Weighted clusters for the spin-1/2 XY model on the bilayer trellis lattice, J = (1, 1, 1, 1), Δ = 0

Spins 1/2 sit on the infinite bilayer trellis lattice. Its 2D cell has four sites (A1 to A4), and A1(1,0) is A1 shifted by (1,0) cells. Each cell's twelve bonds form four symmetry classes:
class 1, J₁ = 1: A1–A1(1,0), A2–A2(1,0), A3–A3(1,0), A4–A4(1,0) (in a layer, making chains)
class 2, J₂ = 1: A1–A2, A1–A2(1,0), A3–A4, A3–A4(−1,0) (in a layer, making chains)
class 3, J₃ = 1: A1–A2(0,1), A3–A4(0,−1) (in a layer, making dimers)
class 4, J₄ = 1: A1–A4, A2–A3 (rungs, making dimers)
H = Σ J (SˣᵢSˣⱼ + SʸᵢSʸⱼ + Δ SᶻᵢSᶻⱼ) counts each bond once, with Δ = 0 and ħ = 1. Bound the ground-state energy per site, e.

Bounds are rounded outwards (lower ones down, upper ones up). Unless stated otherwise, gaps and percentages come from the printed numbers.

Let t₁, t₂, t₃, t₄ be the means of ⟨SˣSˣ + SʸSʸ⟩ over each class and z₁, z₂, z₃, z₄ those of ⟨SᶻSᶻ⟩ over each class. Then e = t₁ + t₂ + 0.5 t₃ + 0.5 t₄. One bond splits by its total Sᶻ, with levels −0.5, 0.5, 0. Term by term, e ≥ −3 × 0.5 = −1.5000.

Any state bounds e from above. These repeat a unit along the given cell vectors, perhaps with commuting or disjoint gates on top, so that interval arithmetic can evaluate them on the infinite lattice.
optimized unit | repeated by | e ≤
20 unentangled spins | (3,−1) (2,1) | −0.5295
20 spins with 60 commuting gates exp(−iθSᶻSᶻ), one a bond, in local axes | (3,−1) (2,1) | −0.5616
one 12-site and one 8-site cluster | (3,−1) (2,1) | −0.5496
one 12-site and one 8-site cluster joined by five 4-site gates | (3,−1) (2,1) | −0.5643

For Anderson's cluster bound, spread one cell's total couplings, 4 for t₁, 4 for t₂, 2 for t₃, 2 for t₄, 0 for z₁, 0 for z₂, 0 for z₃ and 0 for z₄, over the matching terms in a cluster, to make an operator W. Averaged over its symmetry copies, ⟨W⟩ = 4e in the ground state, so e ≥ λ/4 for its lowest eigenvalue λ. The weights can be tuned, and other terms added with weights that cancel over equivalent places, since neither changes that average. These are five of 38 clusters tried with tuned weights, each the best trade-off of bound and simplicity in its size range, except IV, picked as a weaker contrast:
I, A1 with its six neighbours: A1, A2(0,1), A4, A2, A2(1,0), A1(1,0), A1(−1,0)
II, A1 with its six neighbours and two further sites: A1, A2(0,1), A4, A2, A2(1,0), A1(1,0), A1(−1,0), A2(1,1), A2(−1,1)
III, A1 with its six neighbours and five further sites: A1, A2(0,1), A4, A3(0,1), A2, A2(1,0), A1(1,0), A1(−1,0), A2(1,1), A2(−1,1), A4(1,0), A4(−1,0)
IV, a square with eight of its 16 neighbours: A1, A4, A3(0,1), A2(0,1), A2, A3, A1(0,1), A2(1,0), A3(1,0), A4(0,1), A1(−1,1), A4(−1,1)
V, A1 with its six neighbours and seven further sites: A1, A2(0,1), A4, A3(0,1), A2, A2(1,0), A1(1,0), A1(−1,0), A2(1,1), A2(−1,1), A1(0,1), A1(−1,1), A4(1,0), A4(−1,0)

The table has certified lower bounds on e, with the number of free weights in brackets. The gap is from a row's best bound to the best trial state's energy, relative to that energy's magnitude, 0.5643.
cluster | sites | bonds by class | equal weights | tuned weights | added pair terms | added four-site terms | gap | seconds
I | 7 | 3+4+1+1 | −0.7016 | −0.6342 (4) | none free | −0.6336 (6) | 12% | 0.2
II | 9 | 5+4+3+1 | −0.7065 | −0.6253 (8) | −0.6182 (14) | not run | 9.6% | 0.4
III | 12 | 7+4+4+4 | −0.6609 | −0.6069 (16) | −0.6015 (40) | not run | 6.6% | 3
IV | 12 | 4+8+2+6 | −0.7927 | −0.7927 (2) | none free | not run | 40% | 0.6
V | 14 | 8+8+4+4 | −0.6655 | −0.6033 (22) | −0.5982 (60) | not run | 6.0% | 40
On V, tuned weights close 61% of the gap from −0.6655 and added pair terms 5.0%. The 9 sites of II beat the 12 of IV by 0.1745.

Number the sites of II from 1 to 9. Each row's terms share its weight evenly.
for | terms | equal weight | mean in a ground state of that W | tuned weight
t₁ | 1–6, 1–7 | 1.6 | −0.169 | 3.88
t₁ | 2–8, 2–9 | 1.6 | −0.284 | 0.09
t₁ | 4–5 | 0.8 | −0.423 | 0.03
t₂ | 1–4, 1–5 | 2 | −0.015 | 2.15
t₂ | 4–7, 5–6 | 2 | −0.148 | 1.85
t₃ | 1–2 | 2/3 | −0.198 | 1.33
t₃ | 6–8, 7–9 | 4/3 | −0.344 | 0.67
t₄ | 1–3 | 2 | −0.422 | 2
z₁ | 1–6, 1–7 | 0 | −0.024 | −0.4
z₁ | 2–8, 2–9 | 0 | −0.080 | 0.38
z₁ | 4–5 | 0 | −0.182 | 0.02
z₂ | 1–4, 1–5 | 0 | −0.004 | 0.39
z₂ | 4–7, 5–6 | 0 | −0.033 | −0.39
z₃ | 1–2 | 0 | −0.022 | 0.33
z₃ | 6–8, 7–9 | 0 | −0.122 | −0.33
z₄ | 1–3 | 0 | −0.174 | 0
Equal weights let t₁ be −0.423 on 4–5 but −0.169 on the equivalent 1–6. Tuning gives these two terms the weights 0.030 and 1.9, and both means become −0.267 in a mixture of the tuned W's lowest states. For total Sᶻ = 1/2, 3/2, 5/2, 7/2, 9/2, W's lowest levels are −2.5013, −2.4869, −2.3405, −1.9345, 0.0000. With these rounded weights, interval Cholesky factorization proves W ≥ −2.5014, so e ≥ −0.6254. The table's −0.6253 comes from a separate certificate, with the weights tuned to seven decimals.

That optimum still tells apart operators that the lattice makes equivalent. Added terms equalize the sets (a), (b) and (c) in turn, each the best of up to four tried, using three of the six further free weights.
set | added terms | mean just before its turn | weight
(a) | SˣSˣ + SʸSʸ on 1–8, 1–9 | 0.212 | −1.02
(a) | SˣSˣ + SʸSʸ on 2–6, 2–7 | 0.252 | 1.02
(b) | SˣSˣ + SʸSʸ on 2–4, 2–5 | 0.058 | 0.46
(b) | SˣSˣ + SʸSʸ on 4–9, 5–8 | 0.018 | −0.46
(c) | Sᶻ₂Sᶻ₅, Sᶻ₂Sᶻ₄ | −0.010 | 0.11
(c) | Sᶻ₅Sᶻ₈, Sᶻ₄Sᶻ₉ | −0.041 | −0.11
The 16 earlier weights are now 3.76, 0.18, 0.06, 2.61, 1.39, 2.28, −0.28, 2, 0, 0, 0, 0.36, −0.36, −0.46, 0.46, 0. With this rounding, W ≥ −2.4764, so e ≥ −0.6191, a gain of 0.0063. With unrounded weights, the three steps bring 60%, 34% and 6% of the gain. The table's −0.6182 comes from a separate certificate, with all 14 free weights tuned to seven decimals.

The best lower bound is the table's entry for V with added pair terms, whose certificate isn't printed. So −0.5982 ≤ e ≤ −0.5643, which is 0.0348 to 0.0687 below the unentangled state's −0.5295. Diagonalizing 16 sites with periods (3,−1) (1,1) gives an uncertified −0.5708.
uncertified mean | optimum of cluster V | best trial state | difference × coefficient in e
t₁ | −0.2548 | −0.2113 | 0.0435
t₂ | −0.0561 | −0.0743 | −0.0182
t₃ | −0.2865 | −0.2774 | 0.0046
t₄ | −0.2879 | −0.2801 | 0.0039
z₁ | −0.0430 | −0.0262 | 0.0000
z₂ | −0.0115 | −0.0072 | 0.0000
z₃ | −0.0526 | −0.0395 | 0.0000
z₄ | −0.0524 | −0.0411 | 0.0000
The last column adds up to 0.0338, which differs from cluster V's gap of 0.0339 owing to rounding.

Retuning cluster III, without added terms, at other values of Δ gives these bounds, beside some of its uncertified means:
Δ | e ≥ | z₁ | z₂ | z₃ | z₄
−0.6 | −0.5554 | −0.02 | 0.03 | −0.04 | −0.04
−0.4 | −0.5669 | −0.04 | 0.01 | −0.04 | −0.04
−0.2 | −0.5847 | −0.05 | −0.01 | −0.05 | −0.05
0.2 | −0.6329 | −0.06 | −0.02 | −0.06 | −0.06
0.4 | −0.6636 | −0.06 | −0.03 | −0.07 | −0.07
0.8 | −0.7421 | −0.09 | −0.04 | −0.10 | −0.10
Used as a trial state at another Δ, the original ground state has energy e + (z₁ + z₂ + 0.5 z₃ + 0.5 z₄)(Δ), which can't be below that row's bound. Since e ≤ −0.5643, Δ = 0.8 gives z₁ + z₂ + 0.5 z₃ + 0.5 z₄ ≥ (−0.7421 + 0.5643)/0.8 ≥ −0.223 and Δ = −0.6 gives z₁ + z₂ + 0.5 z₃ + 0.5 z₄ ≤ (−0.5554 + 0.5643)/(−0.6) ≤ −0.014.